A one-dimensional mixture of four Bose gases with contact repulsion

Spinless particles fill an infinite line, with ħ = 1, total density 1 and pair potentials λc δ(x − x′). We bound the ground-state energy per particle, E, at λ = 0.02, 0.2, 1 and 5.

Species | Density | Mass | c with A | c with B | c with C | c with D
A (boson) | 0.2 | 1 | 8 | 5 | 1 | 4
B (boson) | 0.3 | 1 | 5 | 6 | 2 | 3
C (boson) | 0.2 | 2 | 1 | 2 | 4 | 3
D (boson) | 0.3 | 1.25 | 4 | 3 | 3 | 4

Bounds on E and e(γ) are rounded outwards (lower ones down, upper ones up). Gaps come from the printed numbers.

A Lieb–Liniger gas of density n, inverse mass μ and coupling g has the energy density μn³e(γ)/2, with γ = g/(μn). Here e rises from γ at weak coupling to π²/3, and is enclosed from its integral equation, at the unrounded γ. The lowest state of any symmetry is bosonic, so this is a lower bound for any set of species that share μ and g. Split H into such pieces, where the μ's of those that hold a species add to at most its 1/mass, and the g's of those that hold a pair to at most its λc. The pieces' energies add to a lower bound.

λ | Piece | n | μ | g | γ | e(γ) ≥ | Energy
0.02 | ABCD | 1 | 0.18 | 0.02 | 0.111 | 0.096191 | 0.008657
0.02 | ABD | 0.8 | 0.44 | 0.0398 | 0.113 | 0.097759 | 0.011012
0.02 | BCD | 0.8 | 0.0023 | 0.0002 | 0.109 | 0.094251 | 0.000055
0.02 | AB | 0.5 | 0.25 | 0.0402 | 0.322 | 0.25085 | 0.003920
0.02 | BC | 0.5 | 0.1277 | 0.0198 | 0.310 | 0.24300 | 0.001939
0.02 | CD | 0.5 | 0.144 | 0.02 | 0.278 | 0.22061 | 0.001985
0.02 | A | 0.2 | 0.13 | 0.06 | 2.31 | 1.1523 | 0.000599
0.02 | C | 0.2 | 0.046 | 0.02 | 2.17 | 1.1091 | 0.000204
So E ≥ 0.02837. Unused coupling: AD 0.0202, CD 0.0198.
0.2 | ABCD | 1 | 0.22 | 0.2 | 0.909 | 0.5938 | 0.06532
0.2 | ABD | 0.8 | 0.2 | 0.2 | 1.25 | 0.7557 | 0.03869
0.2 | BCD | 0.8 | 0.2 | 0.2 | 1.25 | 0.7557 | 0.03869
0.2 | AB | 0.5 | 0.376 | 0.6 | 3.19 | 1.401 | 0.03292
0.2 | AD | 0.5 | 0.144 | 0.16 | 2.22 | 1.124 | 0.01012
0.2 | CD | 0.5 | 0.032 | 0.037 | 2.31 | 1.153 | 0.00231
0.2 | A | 0.2 | 0.06 | 0.44 | 36.7 | 2.959 | 0.00071
0.2 | C | 0.2 | 0.048 | 0.363 | 37.8 | 2.968 | 0.00057
0.2 | D | 0.3 | 0.004 | 0.003 | 2.50 | 1.211 | 0.00007
So E ≥ 0.1894. Unused coupling: AD 0.24, CD 0.163.
1 | ABCD | 1 | 0.32 | 1 | 3.13 | 1.3843 | 0.2215
1 | ABD | 0.8 | 0.41 | 2 | 6.10 | 1.9316 | 0.2027
1 | AB | 0.5 | 0.18 | 2 | 22.2 | 2.7730 | 0.0312
1 | AD | 0.5 | 0.014 | 0.19 | 27.1 | 2.8562 | 0.0025
1 | BC | 0.5 | 0.09 | 1 | 22.2 | 2.7730 | 0.0156
1 | CD | 0.5 | 0.056 | 0.81 | 28.9 | 2.8801 | 0.0101
1 | A | 0.2 | 0.076 | 2.81 | 185 | 3.2198 | 0.0010
1 | C | 0.2 | 0.034 | 1.19 | 175 | 3.2159 | 0.0004
So E ≥ 0.485. Unused coupling: AD 0.81, CD 1.19.
5 | ABCD | 1 | 0.5 | 5 | 10.0 | 2.310 | 0.5775
5 | ABD | 0.8 | 0.3 | 10 | 41.7 | 2.996 | 0.2301
5 | AB | 0.5 | 0.2 | 10 | 100 | 3.162 | 0.0395
So E ≥ 0.847. Unused coupling: AA 15, AD 5, BB 5, BC 5, CC 15, CD 10, DD 5.

From above, a group of species shares one Lieb–Liniger wavefunction, with μ averaged over its particles and g over its pairs. Groups that overlap are independent, and add the mean field λc n n′ for each two of their species. Separate domains divide the line; n is then the density inside one, and its energy is weighted by its share.

λ | Group | Domain (share) | n | μ | g | γ | e(γ) ≤ | Energy
0.02 | ABD | 1 (1) | 0.8 | 0.925 | 0.08875 | 0.120 | 0.10324 | 0.024447
0.02 | C | 1 (1) | 0.2 | 0.5 | 0.08 | 0.800 | 0.53715 | 0.001074
Mean field adds 0.006800, so E ≤ 0.03233.
0.2 | A | 1 (0.37) | 20/37 | 1 | 1.6 | 2.96 | 1.342 | 0.03921
0.2 | C | 1 (0.37) | 20/37 | 0.5 | 0.8 | 2.96 | 1.342 | 0.01961
0.2 | BD | 2 (0.63) | 20/21 | 0.9 | 0.8 | 0.933 | 0.6062 | 0.14846
Mean field adds 0.02162, so E ≤ 0.2289.
1 | A | 1 (0.35) | 4/7 | 1 | 8 | 14.0 | 2.532 | 0.0827
1 | C | 1 (0.35) | 4/7 | 0.5 | 4 | 14.0 | 2.532 | 0.0413
1 | BD | 2 (0.65) | 12/13 | 0.9 | 4 | 4.81 | 1.738 | 0.3998
Mean field adds 0.1143, so E ≤ 0.639.
5 | ABCD | 1 (1) | 1 | 0.84 | 18.4 | 21.9 | 2.767 | 1.1621
So E ≤ 1.163.

Method | λ = 0.02 | λ = 0.2 | λ = 1 | λ = 5
E ≥, pieces of one species (0.04 s per λ) | 0.01010 | 0.0497 | 0.083 | 0.095
E ≥, pieces of up to two species (0.09 s) | 0.02082 | 0.1242 | 0.263 | 0.351
E ≥, pieces of up to three species (0.2 s) | 0.02726 | 0.1793 | 0.438 | 0.693
E ≥, pieces of up to four species (0.2 s) | 0.02837 | 0.1894 | 0.485 | 0.847
E ≤, all independent | 0.03311 | 0.2798 | 1.234 | 5.846
E ≤, one group | 0.03239 | 0.2424 | 0.698 | 1.163
E ≤, all apart | 0.04521 | 0.3154 | 0.806 | 1.198
E ≤, best grouping | 0.03233 | 0.2289 | 0.639 | 1.163
best gap/upper bound | 12% | 17% | 24% | 27%